Bounds on the magnetization curve of the spin-1/2 Heisenberg antiferromagnet on the columnar dimer square lattice, J = (2/3, 1, 1/3)

Spins 1/2 sit on the infinite columnar dimer square lattice. Its 2D cell has two sites (A1, A2), and A2(−1,0) is A2 shifted by (−1,0) cells. Each cell's four bonds form three symmetry classes:
class 1, J₁ = 2/3: A1–A2 (making dimers)
class 2, J₂ = 1: A1–A2(−1,0) (making dimers)
class 3, J₃ = 1/3: A1–A1(0,1), A2–A2(0,1) (making chains)
H = Σ J Sᵢ·Sⱼ − h Σ Sᶻᵢ counts each bond once, with ħ = 1. Bound the ground-state energy per site e at every h ≥ 0, and the field h* at which all spins become polarized.

Decimal bounds and ranges are rounded outwards (lower ends down, upper ends up). Gaps come from the rounded bounds.

Let c₁, c₂, c₃ be the mean of ⟨S·S⟩ over each class, and m that of ⟨Sᶻ⟩. Then e = (1/3)c₁ + (1/2)c₂ + (1/3)c₃ − hm. A piece with total spin T has Tᶻ ≤ T, so any rising line under its levels, plotted against T, is an operator inequality in Tᶻ. Averaged over the piece's symmetry copies, it holds for these means in any state. S₁, S₂, … are a piece's spins as listed, and a sum of spins shares its letter with its quantum number.

The bond A1–A2 has levels −3/4, 1/4 at T = 0, 1, so c₁ ≥ max[−3/4, 2m − 3/4].
The bond A1–A2(−1,0) likewise gives c₂ ≥ max[−3/4, 2m − 3/4].
The bond A1–A1(0,1) likewise gives c₃ ≥ max[−3/4, 2m − 3/4].
(a) On the three-arm star {A1, A2, A1(0,1), A2(−1,0)}, K = S₂+S₃+S₄ and T = S₁+K give S₁·K = (1/2)T(T+1) − (1/2)K(K+1) − 3/8. Its lowest level for each T is −3/4, −5/4, 3/4 at T = 0, 1, 2, and Tᶻ averages to 4m. So
  c₁ + c₂ + c₃ ≥ max[−5/4, 8m − 13/4].
(b) On the square {A1, A2(0,1), A2, A1(0,1)} (opposite corners first), K = S₁+S₂, L = S₃+S₄ and T = K+L give K·L = (1/2)T(T+1) − (1/2)L(L+1) − (1/2)K(K+1). Its lowest level for each T is −2, −1, 1 at T = 0, 1, 2, and Tᶻ averages to 4m. So
  2c₁ + 2c₃ ≥ max[−2, 4m − 2, 8m − 3].

Minimizing e under these, with c₁ ≤ 1/4, c₂ ≤ 1/4, c₃ ≤ 1/4 and |m| ≤ 1/2, gives a broken line:
h | optimal c₁, c₂, c₃ | optimal m | e ≥
0 to 1/3 | 1/4, −3/4, −3/4 | 0 | −13/24
1/3 to 5/3 | −1/4, −1/2, −1/2 | 1/8 | −1/2 − (1/8)h
5/3 to 7/3 | −1/4, −1/4, −1/4 | 1/4 | −7/24 − (1/4)h
above 7/3 | 1/4, 1/4, 1/4 | 1/2 | 7/24 − (1/2)h
As e is concave in h, and its slope is at least −1/2, only the corners need proof, each by a positive combination of the inequalities:
  h = 0: e = (1/6)c₂ + (1/3)(c₁ + c₂ + c₃) ≥ −1/8 − 5/12 = −13/24
  h = 1/3: e = (1/6)(c₂ − 2m) + (1/3)(c₁ + c₂ + c₃) ≥ −1/8 − 5/12 = −13/24
  h = 5/3: e = (1/2)(c₂ − 2m) + (1/3)(c₁ + c₃ − 2m) ≥ −3/8 − 1/3 = −17/24
  h = 7/3: e = (1/3)(c₁ − 2m) + (1/2)(c₂ − 2m) + (1/3)(c₃ − 2m) ≥ −1/4 − 3/8 − 1/4 = −7/8

Trial states give upper bounds. In the cone state the spins have azimuth 0° at A1, 180° at A2, advancing by 0° and 180° per cell along the axes, and one polar angle θ. So e ≤ −(7/24) sin²θ + (7/24) cos²θ − (1/2)h cos θ, which is least at cos θ = (3/7)h, up to 1.
State 1 has each class-2 bond at its lowest level with T = Tᶻ = 0: c₁ = 0, c₂ = −3/4, c₃ = 0 and m = 0, so e ≤ −3/8.
State 2 has all spins up: c₁ = 1/4, c₂ = 1/4, c₃ = 1/4 and m = 1/2, so e ≤ 7/24 − (1/2)h.

The pieces are added one at a time below. Gaps are relative to 0.375, the size of the trial energy at h = 0. The last column is what the inequalities allow once e is at most the trial energy, before that is rounded.
h | e ≥ from bonds | with (a) | with (b) | e ≤ | gap | m over its saturated value
0 | −0.875 | −0.542 | −0.542 | −0.375 (state 1) | 45% | ≤ 0.40
0.5 | −0.875 | −0.570 | −0.563 | −0.375 (state 1) | 50% | ≤ 0.55
1 | −0.875 | −0.653 | −0.625 | −0.398 (cone) | 61% | ≤ 0.72
1.5 | −0.875 | −0.737 | −0.688 | −0.532 (cone) | 42% | ≤ 0.83
2 | −0.875 | −0.820 | −0.792 | −0.720 (cone) | 19% | 0.21 to 0.93

Above h = 7/3 the lower bound equals the polarized state's energy, so h* ≤ 7/3 < 2.334. The cone is lower than that state up to h = 7/3. So h* = 7/3 exactly.